Choosing moments to bound the energy of a seven-site cluster with nine bonds in the attractive Hubbard model

The seven sites have one orbital each, and the nine bonds are 1–2–…–7, 1–6, 2–7 and 3–5. The Hamiltonian is H = −t Σ hᵢⱼ + U Σ nᵢ↑nᵢ↓, where hᵢⱼ = Σσ (c†ᵢσ cⱼσ + h.c.) hops along a bond. Here t = 1 and U = −2, so energies are in units of t.

E₀ is the lowest energy of this finite lattice model with four electrons. Which of 11 families of constraints raise a lower bound on it most cheaply?

Bounds are rounded outwards (lower ones down, upper ones up), and in the table of candidates, shares between 1.5% and 2% are rounded down. Unless stated otherwise, gaps and percentages come from the printed numbers.

The one-electron levels are −2.643, −1.494, −0.618, 0, 0.910, 1.618 and 2.226, so four free electrons close a shell below a gap of 0.876, at a total of −8.27. With the interaction, the best determinant found gives E₀ ≤ −9.44080, and a Lanczos vector of spin 0 over 441 determinants gives E₀ ≤ −9.79727. Their difference, 0.35647, serves as the correlation energy.

A ground state makes the matrix ⟨A†B⟩ positive semidefinite for A, B in any list of operators, and has ⟨A†(Σnᵢ − 4)⟩ = 0, so the least ⟨H⟩ under these conditions is a lower bound. The first list has 1, cᵢσ, nᵢ, nᵢ↑nᵢ↓, cᵢ↑cᵢ↓, the spins Sᵢ and their adjoints. Averaging over spin rotations and the four permutations of the sites that preserve H leaves 75 unknown moments, and the bound is −12.27304, which up to rounding is the free value plus U for two pairs. No state has the optimal moments found. They make site 3 empty, single and double with probabilities p₀ = 0.673, p₁ = 0.000 and p₂ = 0.327, for which Cauchy–Schwarz limits √(⟨h₂₃⟩² + ⟨h₃₄⟩² + ⟨h₃₅⟩²) to √(8p₁)(√p₀ + √p₂) = 0.00, yet they have √(0.268² + 1.289² + 1.308²) = 1.86.

At site 2 the equations of motion are
  [c₂↑, H] = −c₁↑ − c₃↑ − c₇↑ − 2n₂↓c₂↑,
  [n₂↓c₂↑, H] = −2n₂↓c₂↑ − (n₂↓c₁↑ − S⁻₂c₁↓ + c†₁↓c₂↑c₂↓) − (n₂↓c₃↑ − S⁻₂c₃↓ + c†₃↓c₂↑c₂↓) − (n₂↓c₇↑ − S⁻₂c₇↓ + c†₇↓c₂↑c₂↓).
They suggest some of these 11 candidates, each taken together with adjoints, spin-rotated images and i ↔ j:
- Hubbard operators: nᵢ↓cᵢ↑ on the 7 sites
- singlet pairs: cᵢ↑cⱼ↓ − cᵢ↓cⱼ↑ on the 9 bonds
- triplet pairs: cᵢ↑cⱼ↑ on the 9 bonds
- spin-dressed electrons: Sᶻᵢcⱼ↑ + S⁻ᵢcⱼ↓ on the 9 bonds
- charge-dressed electrons: nᵢcⱼ↑ on the 9 bonds
- pair-dressed holes: c†ⱼ↓cᵢ↑cᵢ↓ on the 9 bonds
- electron triples: cᵢ↑cᵢ↓cⱼ↑ on the 9 bonds
- distant charge dressings: nᵢcₖ↑ on the 10 pairs i, k two bonds apart
- distant hops: c†ᵢσ cₖσ′ on the 10 pairs i, k two bonds apart
- three-site operators: the spin-½ parts of c†cc, one factor per site, on the 13 connected triples
- stationarity conditions: ⟨[H, A†B]⟩ = 0, true of any eigenstate, for A and B of the form cᵢ↑ or nᵢ↓cᵢ↑

Each round tries every candidate left. The table gives the share of the remaining gap that it closes, and in brackets the moments that it adds. Of those that close at least 2% and a third of the round's largest share, the best per added moment is kept. A row ends when its family is kept. We stop after six rounds. Figures for sets whose bounds aren't printed use unrounded values.

candidate | round 1 | round 2 | round 3 | round 4 | round 5 | round 6
Hubbard operators | 92% (27)
singlet pairs | 0% (37) | 0% (30) | 0% (30) | 0% (30) | 0% (20) | 1% (13)
triplet pairs | 0% (14) | 0% (14) | 0% (14) | 0% (14) | 0% (14) | 0% (7)
spin-dressed electrons | 62% (88) | 37% (104) | 40% (153) | 41% (203) | 47% (249)
charge-dressed electrons | 0% (87) | 42% (103)
pair-dressed holes | 0% (80) | 12% (103) | 59% (153) | 61% (203)
electron triples | 0% (76) | 0% (68) | 1.6% (54) | 0.1% (54) | 4% (24) | 4% (24)
distant charge dressings | 0% (99) | 39% (113) | 48% (113)
distant hops | 25% (114) | 0% (106) | 5% (87) | 0% (68) | 0% (68) | 0% (54)
three-site operators | 18% (566) | 34% (674) | 76% (831) | 82% (940) | 85% (930) | 96% (905)
stationarity conditions | 0% (31) | 0.1% (24) | 1% (24) | 1% (24) | 5% (24) | 27% (0)

round | added | moments | largest block | seconds for the kept set | E₀ ≥ | gap/correlation energy
1 | Hubbard operators | 102 | 8 | 0.04 | −10.00142 | 57%
2 | charge-dressed electrons | 205 | 15 | 0.08 | −9.91480 | 33%
3 | distant charge dressings | 318 | 21 | 0.2 | −9.85885 | 17%
4 | pair-dressed holes | 521 | 28 | 0.4 | −9.82101 | 6.7%
5 | spin-dressed electrons | 770 | 35 | 0.8 | −9.80980 | 3.5%
6 | three-site operators | 1675 | 62 | 6.4 | −9.79781 | 0.15%

The charge-dressed electrons work together with the Hubbard operators: they raise the bound by under 0.001 in round 1, but by 0.08662 in round 2. Once the Hubbard operators are in, the gain from spin-dressed electrons falls from 1.523 to 0.076. Leaving one family out of the final set multiplies its gap by 6.4 (Hubbard operators), 5.6 (charge-dressed electrons), 4.0 (distant charge dressings), 3.4 (pair-dressed holes), 6.7 (spin-dressed electrons) and 23 (three-site operators).

Here are some uncertified moments of the optima found, beside the symmetry-averaged trial state's. Spin correlations are left out where the energy needn't fix them yet.

moment | round 1 | round 2 | round 6 | trial state
⟨n₁⟩ | 0.465 | 0.470 | 0.499 | 0.499
⟨n₂⟩ | 0.571 | 0.553 | 0.503 | 0.503
⟨n₃⟩ | 0.659 | 0.661 | 0.655 | 0.655
⟨n₄⟩ | 0.609 | 0.634 | 0.686 | 0.686
⟨n₁↑n₁↓⟩ | 0.119 | 0.115 | 0.115 | 0.115
⟨n₂↑n₂↓⟩ | 0.170 | 0.153 | 0.115 | 0.115
⟨n₃↑n₃↓⟩ | 0.183 | 0.175 | 0.162 | 0.161
⟨n₄↑n₄↓⟩ | 0.160 | 0.170 | 0.176 | 0.176
⟨h₁₂⟩ | 0.862 | 0.865 | 0.901 | 0.902
⟨h₂₃⟩ | 0.461 | 0.444 | 0.293 | 0.292
⟨h₃₄⟩ | 1.147 | 1.152 | 1.227 | 1.228
⟨h₃₅⟩ | 1.127 | 1.151 | 1.232 | 1.233
⟨S₁·S₂⟩ | – | – | −0.069 | −0.069
⟨S₂·S₃⟩ | – | – | −0.008 | −0.008
⟨S₃·S₄⟩ | – | – | −0.116 | −0.116
⟨S₃·S₅⟩ | – | – | −0.115 | −0.115

The mean occupations per one-electron orbital, each rounded on its own, are:

level | round 1 | round 2 | round 6 | trial state
−2.643 | 1.957 | 1.977 | 1.940 | 1.940
−1.494 | 1.652 | 1.676 | 1.868 | 1.869
−0.618 | 0.300 | 0.242 | 0.080 | 0.079
0.000 | 0.061 | 0.048 | 0.048 | 0.048
0.910 | 0.018 | 0.033 | 0.030 | 0.030
1.618 | 0.010 | 0.014 | 0.022 | 0.022
2.226 | 0.001 | 0.010 | 0.012 | 0.012

With the multipliers checked in interval arithmetic, the families kept give −9.79781 ≤ E₀ ≤ −9.79727. For other values of U, here is the bracket with the first list and Hubbard operators, and the share of it that one more family closes.

U | −8 | 1 | 2 | 4 | 8 | 16
E₀ ≤ | −18.381 | −7.761 | −7.369 | −6.826 | −6.245 | −5.781
E₀ ≥ | −18.867 | −7.817 | −7.542 | −7.254 | −7.014 | −6.832
singlet pairs | 0% | 0% | 0% | 0% | 0% | 0%
triplet pairs | 0% | 0% | 0% | 0% | 0% | 0%
spin-dressed electrons | 22% | 72% | 71% | 70% | 68% | 67%
charge-dressed electrons | 48% | 51% | 45% | 42% | 42% | 45%
pair-dressed holes | 16% | 39% | 32% | 21% | 11% | 5%
electron triples | 0% | 0% | 0% | 0% | 0% | 0%
distant charge dressings | 19% | 49% | 40% | 28% | 20% | 14%
distant hops | 0% | 0% | 0% | 0.1% | 1% | 1%
three-site operators | 11% | 76% | 66% | 57% | 48% | 40%
stationarity conditions | 4% | 5% | 6% | 7% | 5% | 4%